Forces and potentials from energy bounds for ¹A₁, ³B₂ and ³A₁ in LiHe₂H⁶⁺ (60° rhombus, R = 1.25 bohr)

Two electrons move in the continuum around fixed nuclei: He(1), Li, He(2) and H go round a rhombus of side R, whose angle at He(1) is 60°, where R = 1.25. In atomic units Ĥ = h₁ + h₂ + 1/r₁₂, with h = −∇²/2 − 2/r_He(1) − 3/r_Li − 2/r_He(2) − 1/r_H. Energies omit the nuclear repulsion, 2·2/1.25 + 3/1.25 + 2·6/1.25 + 4/2.165 ≈ 17.048. The point group is C2v, with He(1) at (0, 1.08, −0.16), Li at (0, 0, 0.47), He(2) at (0, −1.08, −0.16) and H at (0, 0, −0.78). In each of the sectors ¹A₁ (totally symmetric), ³B₂ (transforming like y) and ³A₁, the levels are E₀ ≤ E₁ ≤ …, with each multiplet counted once. What does an enclosure of E₀ prove about the exact state?

Bounds are rounded outwards (lower ones and ρ down, upper ones up), and the factor 2λ + 2c − s is rounded up. Relative widths come from the printed numbers.

Certified lower bounds on the levels of h include −8.626 (1a₁), −6.026 (1b₂), −5.883 (2a₁), −4.483 (3a₁), −3.533 (4a₁) and −3.417 (2b₂). Their sums bound the levels of Ĥ, as the repulsion is positive. Bazley's projection, 1/r₁₂ ≥ (Q r₁₂ Q)⁻¹ with Q spanned by the pairs of 36 orbitals, restores part of it:

sector | some low configurations without repulsion | Bazley's E₀ ≥ | Bazley's E₁ ≥
¹A₁ | (1a₁)² −17.252, 1a₁ 2a₁ −14.509, 1a₁ 3a₁ −13.109 | −15.756 | −13.428
³B₂ | 1a₁ 1b₂ −14.652, 1a₁ 2b₂ −12.043, 1b₂ 2a₁ −11.909 | −13.874 | −11.351
³A₁ | 1a₁ 2a₁ −14.509, 1a₁ 3a₁ −13.109, 1a₁ 4a₁ −12.159 | −13.712 | −12.364

A normalized ψ of K correlated Gaussians has λ = ⟨Ĥ⟩ and r = (Ĥ − λ)ψ. Even with half its kinetic energy, h is certified to stay above −14.3. So with T the electrons' kinetic energy and any s > 0, Ĥ + c ≥ (T + s)/2 for c = 28.6 + s/2. Given ρ ≤ E₁ and μ ≥ ⟨r|(Ĥ + c)⁻¹|r⟩, the weighted Temple inequality bounds λ − E₀ by ε = μ(ρ + c)/(ρ − λ). Where Bazley's bound on E₀ is closer, ε is the distance to that. The part χ of ψ orthogonal to the exact state lies above ρ and has ⟨χ|Ĥ − E₀|χ⟩ ≤ ε, so ‖χ‖² ≤ b = ε/(ρ − λ) and ⟨χ|T|χ⟩ ≤ τ = 2ε + (2λ + 2c − s)b. By hydrogen's inequality ⟨χ|1/r|χ⟩ ≤ ‖χ‖‖∇χ‖, its 1/r₁₂ is at most √(bτ), and its Σ1/r over both electrons twice that. For an operator A ≥ 0, √⟨A⟩ obeys the triangle inequality, so the exact mean lies between the two values (√⟨ψ|A|ψ⟩ ± √⟨χ|A|χ⟩)², once the larger is divided by 1 − b. Each step is rounded outwards, with μ covering the rounding of λ, and each ± has one more unit in its last digit for the rounding of the root before it.

¹A₁ has ρ = −13.428, s = 5 and c = 31.1. Some smaller bases give:

K | λ | μ | ε | b | τ | √(T in ψ) ± √τ | exact T
32 | −15.6420 | 0.00383 | 0.0306 | 0.0139 | 0.422 | 2.624 ± 0.651 | [3.8, 10.9]
64 | −15.64335 | 0.000524 | 0.00418 | 0.00189 | 0.0574 | 2.624 ± 0.241 | [5.6, 8.3]
128 | −15.643536 | 5.29×10⁻⁵ | 0.000422 | 0.000191 | 0.00580 | 2.6238 ± 0.0763 | [6.48, 7.30]

At K = 256 (95 s), λ = −15.6435537 and μ = 6.54×10⁻⁶. Rounding up, ε = 0.0000522, b = 0.0000522/2.2155537 = 2.36×10⁻⁵, τ = 2·0.0000522 + 25.92·2.36×10⁻⁵ = 0.000717 and √(bτ) = 0.000131.

A | mean in ψ | its root ± √(bound in χ) | exact mean | relative width
T | 6.88444 | 2.6238 ± 0.0269 | [6.74, 7.03] | 4.2%
1/r₁₂ | 1.44332 | 1.2014 ± 0.0116 | [1.415, 1.472] | 3.9%
Σ1/r_He(1) | 1.79176 | 1.3386 ± 0.0163 | [1.748, 1.836] | 4.9%
Σ1/r_Li | 4.99712 | 2.2354 ± 0.0163 | [4.92, 5.08] | 3.2%
Σ1/r_H | 1.81290 | 1.3464 ± 0.0163 | [1.769, 1.857] | 4.9%

³B₂ has ρ = −11.351, s = 5 and c = 31.1. Some smaller bases give:

K | λ | μ | ε | b | τ | √(T in ψ) ± √τ | exact T
32 | −13.8520 | 0.00351 | 0.0220 | 0.00880 | 0.304 | 2.632 ± 0.553 | [4.3, 10.3]
64 | −13.85329 | 0.000534 | 0.00422 | 0.00169 | 0.0583 | 2.632 ± 0.243 | [5.7, 8.3]
128 | −13.853487 | 6.26×10⁻⁵ | 0.000495 | 0.000198 | 0.00684 | 2.6321 ± 0.0829 | [6.49, 7.38]

At K = 256 (73 s), λ = −13.8535083 and μ = 1.00×10⁻⁵. Rounding up, ε = 0.0000790, b = 0.0000790/2.5025083 = 3.16×10⁻⁵, τ = 2·0.0000790 + 29.50·3.16×10⁻⁵ = 0.00110 and √(bτ) = 0.000187.

A | mean in ψ | its root ± √(bound in χ) | exact mean | relative width
T | 6.92798 | 2.6321 ± 0.0333 | [6.75, 7.11] | 5.2%
1/r₁₂ | 0.77417 | 0.8799 ± 0.0138 | [0.750, 0.799] | 6.3%
Σ1/r_He(1) | 2.23465 | 1.4949 ± 0.0195 | [2.17, 2.30] | 5.8%
Σ1/r_Li | 3.64210 | 1.9084 ± 0.0195 | [3.56, 3.72] | 4.4%
Σ1/r_H | 1.69077 | 1.3003 ± 0.0195 | [1.64, 1.75] | 6.5%

³A₁ has ρ = −12.364, s = 5 and c = 31.1. Some smaller bases give:

K | λ | μ | ε | b | τ | √(T in ψ) ± √τ | exact T
32 | −13.6875 | 0.00701 | 0.0245 | 0.0186 | 0.604 | 2.763 ± 0.779 | [3.9, 12.8]
64 | −13.6901 | 0.000893 | 0.0127 | 0.00958 | 0.312 | 2.763 ± 0.560 | [4.8, 11.2]
128 | −13.69047 | 0.000112 | 0.00159 | 0.00120 | 0.0390 | 2.763 ± 0.199 | [6.5, 8.8]

At K = 256 (75 s), λ = −13.690516 and μ = 1.49×10⁻⁵. Rounding up, ε = 0.000211, b = 0.000211/1.326516 = 0.000160, τ = 2·0.000211 + 29.82·0.000160 = 0.00520 and √(bτ) = 0.000913.

A | mean in ψ | its root ± √(bound in χ) | exact mean | relative width
T | 7.63328 | 2.7628 ± 0.0723 | [7.23, 8.04] | 11%
1/r₁₂ | 0.79524 | 0.8918 ± 0.0304 | [0.74, 0.86] | 15%
Σ1/r_He(1) | 1.99747 | 1.4133 ± 0.0429 | [1.87, 2.13] | 13%
Σ1/r_Li | 4.04939 | 2.0123 ± 0.0429 | [3.87, 4.23] | 8.9%
Σ1/r_H | 1.98098 | 1.4075 ± 0.0429 | [1.86, 2.11] | 13%

The total energy E is E₀ ∈ [λ − ε, λ] plus the centres' own [17.0475, 17.0476]. The virial theorem gives the force on a uniform stretch, −R dE/dR = E + ⟨T⟩:

state | E | E + ⟨T⟩ | dE/dR | the frame tends to
¹A₁ | [1.4038, 1.4041] | [8.1438, 8.4341] | [−6.75, −6.51] | expand
³B₂ | [3.1939, 3.1941] | [9.9439, 10.3041] | [−8.25, −7.95] | expand
³A₁ | [3.3567, 3.3571] | [10.5867, 11.3971] | [−9.12, −8.46] | expand

The exact means are ordered (with overlapping ones in braces) as follows.
T: {¹A₁, ³B₂} < ³A₁
1/r₁₂: {³A₁, ³B₂} < ¹A₁
Σ1/r_He(1): ¹A₁ < ³A₁ < ³B₂
Σ1/r_Li: ³B₂ < ³A₁ < ¹A₁
Σ1/r_H: ³B₂ < ¹A₁ < ³A₁